Error bounds on the dipole moment μ_z of trans-HPOH⁺

HPOH⁺ is a chain H–P–O–H′ with dihedral angle τ (0° is cis), with z pointing from P to O and H in the yz plane on the +y side. It has P–H = 1.44 Å, P–O = 1.58 Å, O–H′ = 0.98 Å, ∠HPO = 95°, ∠H′OP = 119° and τ = 180°. Ĥ is the Coulomb Hamiltonian of 8 electrons (16 more are frozen) in 8 orbitals: 8a′² 9a′² 2a″² 10a′² of Hartree–Fock (RHF) in cc-pVDZ, and the 4 virtual combinations closest to the STO-3G space. Its rounded integrals define a finite-basis problem, not the continuum one. Energies are in mEh, with totals counted from E(RHF) = −416.453 Eh. The Fock levels are 8a′ −938 (56% on O), 9a′ −892 (50% on O), 2a″ −833 (86% on O), 10a′ −696 (65% on P), 3a″ −194 (86% on P), 11a′ 83 (65% on P), 12a′ 155 (40% on P) and 13a′ 313 (47% on H′). Percentages are uncertified weights of orbitals on atoms and, below, of vectors in excitations i → a of the RHF determinant (only the largest are listed).

ψ is the lowest of 924 ¹A′ states (in Cs), and A is the dipole moment μ_z, Σqz over all charges q, about the centre of nuclear charge (in D). Operators are projected on these states. Enclose ⟨A⟩ in ψ from the means E, a and standard deviations σ, Δ of Ĥ, A in trial states φ: configuration interaction truncated by excitation rank. A sharp floor under the second level may be used. Bounds are rounded outwards. Widths are taken from the printed bounds; other table entries, intermediate steps and diagnostics use unrounded values.

As an exception, ratios quoted in the text come from the printed numbers. Bounds on sin θ and the margin after ± are rounded up, and the worst-case cos θ down.

The one-electron matrix of A has the rounded eigenvalues −7.02, −4.96, −4.61, −1.81, 2.55, 2.64, 3.04, 4.76, and the frozen electrons add 7.19. Filling the unrounded ones from either end with 4 pairs gives A₋ = −29.7 ≤ A ≤ A₊ = 33.2. Shell by shell, RHF gives 7.187 (frozen electrons) − 2×1.731 (8a′) − 2×1.115 (9a′) − 2×3.866 (2a″) + 2×2.515 (10a′) ≈ −1.21. The determinant's Δ² = 2×2.19² (2a″ → 3a″) + 2×1.81² (9a′ → 11a′) + 2×1.50² (10a′ → 11a′) + 2×1.34² (8a′ → 12a′) + 2×1.07² (9a′ → 12a′) + 2×0.943² (8a′ → 11a′) + … ≈ 5.53², and its σ² = 257² is 14% 9a′ 2a″ → 3a″ 11a′, 10% 2a″² → 3a″² and 9.3% 8a′² → 13a′². The second ¹A′ level (77% 2a″ → 3a″), rounded down, is β = 259. A verified Cholesky factorization of Ĥ − β plus a rank-one term proves that only ψ lies below it (this step needs the whole matrix, and is not timed below).

Write ψ = φ cos θ + χ sin θ, with χ ⊥ φ. Any admixture of levels above β adds to the spread of φ's energy, so (Temple, Eckart) tan θ ≤ σ/(β − E), which for CISD is 83.35/(259 + 50.7): at worst, sin θ = 0.2599 and cos θ = 0.9656. If B ⪰ 0 has mean b in φ, Cauchy–Schwarz gives ⟨B⟩ ≥ ⟨ψ|B|φ⟩²/b ≥ (b cos θ − Δ sin θ)²/b for a positive bracket (Weinhold). Here a = −0.72 and Δ = 5.164. For B = A + 29.7 the bracket is 28.98×0.9656 − 5.164×0.2599 = 26.64, so ⟨A⟩ ≥ −29.7 + 26.64²/28.98 ≈ −5.3. For B = 33.2 − A the bracket is 33.92×0.9656 − 5.164×0.2599 = 31.41, so ⟨A⟩ ≤ 33.2 − 31.41²/33.92 ≈ 4.2. Without Δ, the bound a ± (A₊ − A₋) sin θ = −0.72 ± 16.4 is 3.5 times as wide.

The same steps for each trial state, with the milliseconds taken to find it, give:
φ | dimension | ms | E | σ | a | Δ | sin θ ≤ | lower | upper
RHF | 1 | <0.1 | 0.0 | 257 | −1.21 | 5.53 | 0.705 | −20.4 | 21.0
CISD | 87 | 0.8 | −50.7 | 83.4 | −0.72 | 5.16 | 0.260 | −5.3 | 4.2
CISDT | 299 | 6 | −52.6 | 55.4 | −0.77 | 5.08 | 0.176 | −3.4 | 2.1
CISDTQ | 625 | 37 | −53.8 | 14.5 | −0.74 | 5.07 | 0.0463 | −1.3 | −0.2
CISDTQ5 | 837 | 97 | −53.9 | 5.01 | −0.75 | 5.07 | 0.0161 | −0.92 | −0.57
CISDTQ56 | 913 | 110 | −53.9 | 1.00 | −0.745 | 5.07 | 0.00321 | −0.779 | −0.712

The RHF value, −1.2072, is first excluded by CISDTQ5, and CISDTQ56 proves that correlation in this space raises ⟨A⟩ by 0.428 to 0.496 D. ⟨A⟩ is negative, as CISDTQ is the first to prove. The width at CISDTQ56 is 15% of 0.462, the distance from RHF's −1.207 to the uncertified true −0.745.

Diagonalization (uncertified) gives E₀ = −53.87 and ⟨A⟩ = −0.7454, and locates the slack. For some of the trial states, the table compares the bound on sin θ that an exact E₀ would allow with the true value, and then shows what the error χ is made of and how much it changes ⟨A⟩:
φ | E − E₀ | Eckart's √((E − E₀)/(β − E₀)) | true sin θ | χ | unsigned cosine of χ and (A − a)φ | linear term, sin 2θ ⟨χ, Aφ⟩ | ⟨A⟩ − a
CISD | 3.2 | 0.11 | 0.044 | 56% triples | 0.070 | −0.032 | −0.022
CISDT | 1.3 | 0.065 | 0.025 | 88% quadruples | 0.080 | 0.020 | 0.021
CISDTQ | 0.060 | 0.014 | 0.0044 | 84% 5-fold excitations | 0.018 | −0.00082 | −0.00066
CISDTQ5 | 0.0068 | 0.0047 | 0.0014 | 95% 6-fold excitations | 0.015 | 0.00021 | 0.00021
CISDTQ56 | 0.00021 | 0.00083 | 0.00022 | 95% 7-fold excitations | 0.0015 | −3.2×10⁻⁶ | −3.0×10⁻⁶

At CISDT, the bound on sin θ is 7.0 times the truth: it allows for an error only 313 above E₀, while the root-mean-square excitation is 2240. For CISDT, (A − a)φ is 93% singles and χ mainly quadruples, and taking the two as parallel overstates the linear term 12-fold.

With CISDTQ56's sin θ ≤ 0.00321, other observables are bounded too:
observable | range | RHF | a | Δ | lower | upper
spatial extent, Σr² over the 8 active electrons, about the centre of nuclear charge (in a₀²) | [39.6, 74.2] | 53.573 | 53.462 | 5.28 | 53.428 | 53.497
electron repulsion, Σ1/r_ij over pairs of the 8 active electrons (in Eh) | [8.96, 16.15] | 11.402 | 11.237 | 0.949 | 11.231 | 11.244

Varying P–O, with new orbitals, CISDTQ56 gives:
P–O | β − E | σ | sin θ ≤ | range | a | Δ | lower | upper
1.40 Å | 415 | 0.466 | 0.00113 | [−27.6, 29.2] | 0.051 | 4.60 | 0.040 | 0.062
1.58 Å | 313 | 1.00 | 0.00321 | [−29.7, 33.2] | −0.745 | 5.07 | −0.779 | −0.712
1.80 Å | 209 | 2.11 | 0.0101 | [−32, 39.7] | −1.48 | 5.50 | −1.60 | −1.36
2.10 Å | 109 | 3.39 | 0.0310 | [−36.3, 47.8] | −1.98 | 5.69 | −2.37 | −1.58
2.50 Å | 38 | 4.15 | 0.108 | [−42.7, 56.8] | −2.4 | 5.32 | −4.0 | −0.5

So ⟨A⟩ falls at each step up to 1.80 Å, and it has opposite signs at 1.40 Å and 1.58 Å.